Weighted clusters for the mixed-field Ising antiferromagnet on the face-centred cubic lattice, g = 10, h = 1.5

Spins 1/2 with Pauli matrices X, Y, Z sit on the infinite face-centred cubic lattice. Its 3D cell has one site (A), and A(1,0,0) is A shifted by (1,0,0) cells. Each cell's six bonds are equivalent, with J = 1: A–A(1,0,0), A–A(0,1,0), A–A(0,0,1), A–A(1,−1,0), A–A(1,0,1), A–A(0,1,1).
H = Σ J ZᵢZⱼ − h Σ Xᵢ − g Σ Zᵢ counts each bond once, with g = 10 and h = 1.5. Bound the ground-state energy per site, e.

Bounds are rounded outwards (lower ones down, upper ones up). Gaps and percentages come from the printed numbers.

Let z be the mean of ⟨ZZ⟩ over the bonds, x that of ⟨X⟩ over the sites and m that of ⟨Z⟩ over the sites. Then e = 6z − 1.5 x − 10m. A site's X term anticommutes with its half of its bonds plus its Z term, of norm 16. Their squares add, so e ≥ −√(1.5² + 16²) ≥ −16.0702.

Any state bounds e from above. These repeat a unit along the given cell vectors, perhaps with commuting or disjoint gates on top, so that interval arithmetic can evaluate them on the infinite lattice.
optimized unit | repeated by | e ≤
four unentangled spins | (1,1,1) (1,−1,1) (1,−1,−1) | −5.2840
four spins with 24 commuting gates exp(−iθSᶻSᶻ), one a bond, in local axes | (1,1,1) (1,−1,1) (1,−1,−1) | −5.2955
one 16-site cluster | (3,−1,1) (1,1,3) (0,2,0) | −5.2894
one 16-site cluster joined by four 4-site gates | (3,−1,1) (1,1,3) (0,2,0) | −5.2926

For Anderson's cluster bound, spread one cell's total couplings, 6 for z, −1.5 for x and −10 for m, over the matching terms in a cluster, to make an operator W. Averaged over its symmetry copies, ⟨W⟩ = e in the ground state, so e ≥ λ for its lowest eigenvalue λ. The weights can be tuned, and other terms added with weights that cancel over equivalent places, since neither changes that average. These are six of 49 clusters tried with tuned weights, each the best trade-off of bound and simplicity in its size range, except II, picked as a weaker contrast:
I, a triangle with two of its 22 neighbours: A, A(1,0,0), A(0,0,−1), A(0,1,0), A(0,−1,−1)
II, a square with two of its 26 neighbours: A, A(1,0,0), A(1,1,1), A(0,1,1), A(0,1,0), A(1,0,1)
III, a triangle with one of its 22 neighbours and three further sites: A, A(1,0,0), A(0,0,−1), A(0,1,0), A(0,2,0), A(−1,2,0), A(0,2,1)
IV, a triangle with six of its 22 neighbours: A, A(1,0,0), A(0,0,−1), A(1,−1,0), A(0,−1,−1), A(1,−1,−1), A(1,0,1), A(1,0,−1), A(−1,0,−1)
V, a triangle with seven of its 22 neighbours: A, A(1,0,0), A(0,0,−1), A(0,1,0), A(1,−1,0), A(0,−1,−1), A(1,−1,−1), A(0,−1,0), A(2,−1,0), A(0,−1,−2)
VI, A with its twelve neighbours: A, A(1,0,0), A(−1,0,0), A(0,1,0), A(0,−1,0), A(0,0,1), A(0,0,−1), A(1,−1,0), A(−1,1,0), A(1,0,1), A(−1,0,−1), A(0,1,1), A(0,−1,−1)

The table has certified lower bounds on e, with the number of free weights in brackets. The gap is from a row's best bound to the best trial state's energy, relative to that energy's magnitude, 5.2955.
cluster | sites | bonds | equal weights | tuned weights | added pair terms | added three-site terms | gap | seconds
I | 5 | 8 | −6.3236 | −5.5640 (10) | −5.4659 (28) | −5.4562 (74) | 3.0% | 0.1
II | 6 | 12 | −5.6647 | none free | none free | none free | 7.0% | <0.1
III | 7 | 12 | −7.3038 | −5.5098 (3) | −5.4728 (7) | −5.4728 (17) | 3.3% | 0.2
IV | 9 | 21 | −6.0882 | −5.4493 (8) | −5.4351 (30) | −5.4285 (172) | 2.5% | 42
V | 10 | 24 | −6.2178 | −5.4366 (3) | −5.4344 (8) | −5.4280 (28) | 2.5% | 2
VI | 13 | 36 | −6.7377 | −5.3900 (3) | −5.3812 (7) | not run | 1.6% | 9
On VI, tuned weights close 93% of the gap from −6.7377 and added pair terms 0.61%. The 5 sites of I beat the 6 of II by 0.2085.

Number the sites of V from 1 to 10. Each row's terms share its weight evenly.
for | terms | equal weight | mean in a ground state of that W | tuned weight
z | 1–2, 1–3, 1–5, 1–6, 2–3, 2–5, 2–7, 3–6, 3–7, 5–6, 5–7, 6–7 | 3 | −0.276 | 3.76
z | 1–4, 1–8, 2–4, 2–9, 3–4, 3–10, 5–8, 5–9, 6–8, 6–10, 7–9, 7–10 | 3 | 0.317 | 2.24
x | 1, 2, 3, 5, 6, 7 | −0.9 | 0.395 | −1.42
x | 4, 8, 9, 10 | −0.6 | 0.200 | −0.08
m | 1, 2, 3, 5, 6, 7 | −6 | 0.325 | −8.32
m | 4, 8, 9, 10 | −4 | 0.979 | −1.68
Equal weights let m be 0.325 on site 1 but 0.979 on the equivalent site 4. Tuning gives these two terms the weights −1.4 and −0.42, and both means become 0.585 in a mixture of the tuned W's lowest states. With these rounded weights, interval Cholesky factorization proves W ≥ −5.4378, so e ≥ −5.4378. The table's −5.4366 comes from a separate certificate, with the weights tuned to seven decimals.

The best lower bound is the table's entry for VI with added pair terms, whose certificate isn't printed. So −5.3812 ≤ e ≤ −5.2955, which is 0.0115 to 0.0972 below the unentangled state's −5.2840. Diagonalizing 15 sites with periods (2,1,1) (2,−2,1) (1,−2,−2) gives an uncertified −5.2420, which the upper bound rules out for the infinite lattice.
uncertified mean | optimum of cluster VI | best trial state | difference × coefficient in e
z | 0.2219 | 0.1398 | −0.4926
x | 0.5633 | 0.4202 | 0.2147
m | 0.5868 | 0.5504 | 0.3640
The last column adds up to 0.0861, which differs from cluster VI's gap of 0.0857 owing to rounding.

Retuning cluster V, without added terms, at other values of g gives these bounds, beside its uncertified means:
g | e ≥ | z | x | m
4 | −2.8720 | −0.13 | 0.72 | 0.25
6 | −3.5124 | −0.04 | 0.64 | 0.39
8 | −4.3836 | 0.05 | 0.56 | 0.48
12 | −6.7694 | 0.52 | 0.59 | 0.75
14 | −8.4173 | 0.77 | 0.45 | 0.88
18 | −12.1809 | 0.95 | 0.23 | 0.97
Used as a trial state at another g, the original ground state has energy e + (−m)(g − 10), which can't be below that row's bound. Since e ≤ −5.2955, g = 12 gives m ≤ (−6.7694 + 5.2955)/(−2) ≤ 0.737 and g = 8 gives m ≥ (−4.3836 + 5.2955)/2 ≥ 0.455.